Delsarte–Yudin bounds for 37 particles on the sphere S⁴ with the attractive–repulsive power law r³ − 5r

N = 37 classical particles lie on the unit sphere in ℝ⁵, and r is the chord between two. The energy E sums r³ − 5r over all 666 pairs, and E₀ is its minimum. Particles may coincide.

Bounds are rounded outwards (lower ones down, upper ones up). Gaps and the slack on the trial come from the printed bounds, and shares of the slack are rounded so that they add up.

Write r³ − 5r as f(t), with t = x·y = 1 − r²/2. The zonal polynomials of S⁴ are P₁ = t, P₂ = (5t² − 1)/4, P₃ = (7t³ − 3t)/4, P₄ = (21t⁴ − 14t² + 1)/8, P₅ = (33t⁵ − 30t³ + 5t)/8, … By the addition theorem, each structure factor S_k = 1 + (2/37) Σ_pairs P_k(t) is a sum of squares. For h = Σ c_k P_k,
E = 684.5 c₀ − 18.5 h(1) + Σ_pairs (f − h) + 18.5 Σ_(k≥1) c_k S_k,
so E₀ ≥ 684.5 c₀ − 18.5 h(1) if h ≤ f and c₁, c₂, … ≥ 0. Numerically f = −3.81 − 0.346 P₁ + 1.86 P₂ + 0.607 P₃ + 0.334 P₄ + 0.218 P₅ + 0.155 P₆ + … The negative P₁ term rules out h = f.

Linear programs find h, and interval arithmetic proves h ≤ f. The dual optimum (uncertified) gives a particle w partners at each contact point t, and its first negative S_k shows the least degree worth trying next.
degree | t (w) with w ≥ 0.01 | f(t) | lower bound | next S_k ≤ −0.002 (k ≤ 20) | seconds
1 | 0.167 (36) | −4.303 | −2867 | S₂ = −6.8 | 0.02
2 | 0.422 (36) | −4.133 | −2753 | S₃ = −5.7 | 0.04
3 | −0.001 (18.9), 0.611 (17.1) | −4.242, −3.724 | −2660.9 | S₅ = −1.1 | 0.04
5 | 0.084 (22.2), 0.672 (13.8) | −4.288, −3.518 | −2659.0 | S₆ = −1.6 | 0.04
7 | −0.04 (15.1), 0.416 (13), 0.726 (7.8) | −4.211, −4.141, −3.296 | −2655.6 | S₁₄ = −0.052 | 0.05
14 | −0.036 (15.4), 0.389 (3.3), 0.44 (9.9), 0.731 (7.4) | −4.215, −4.176, −4.106, −3.273 | −2655.6 | – | 0.07

The best of 300 descents has, numerically, 18 kinds of site, with t from −0.512 to 0.816. Its S_k start 9.5, 0.32, 0.35, 0.20, 0.064, 0.44. Its verified energy gives −2655.6 ≤ E₀ ≤ −2632.0. Random positions average −2537.1, so the correlation energy (the amount that the upper bound saves) is 94.9. Relative to the correlation energy, the gap is 248% at degree 1, 128% at 2, 30% at 3, 28% at 5, 25% at 7 and 25% at 14.

A short certificate is exactly
h = −3.926 + 1.28 P₂ + 1.01 P₃ + 0.15 P₅,
with h ≤ f proved on 12 subintervals. It has h(1) = −1.486 against f(1) = 0, so E₀ ≥ −2659.9. Its slack on the trial is 27.9. From unrounded values, the S_k supply 50.9% of that, including S₂ (26.9%) and S₃ (23.4%). The table shares out the rest, assigning the trial's pairs to the nearest local minimum of f − h.
t | P₂, P₃, P₅ | f | h | pairs | share of slack
0.077 | −0.243, −0.057, 0.046 | −4.285 | −4.287 | 422 | 46.2%
0.677 | 0.323, 0.035, −0.154 | −3.499 | −3.500 | 244 | 2.9%

The same h gives E₀ ≥ −1.963N² + 0.743N for every N.
N | lower | upper
35 | −2378.7 | −2353.7
36 | −2517.3 | −2490.9
37 | −2659.9 | −2632.0
38 | −2806.4 | −2776.9
39 | −2956.8 | −2925.6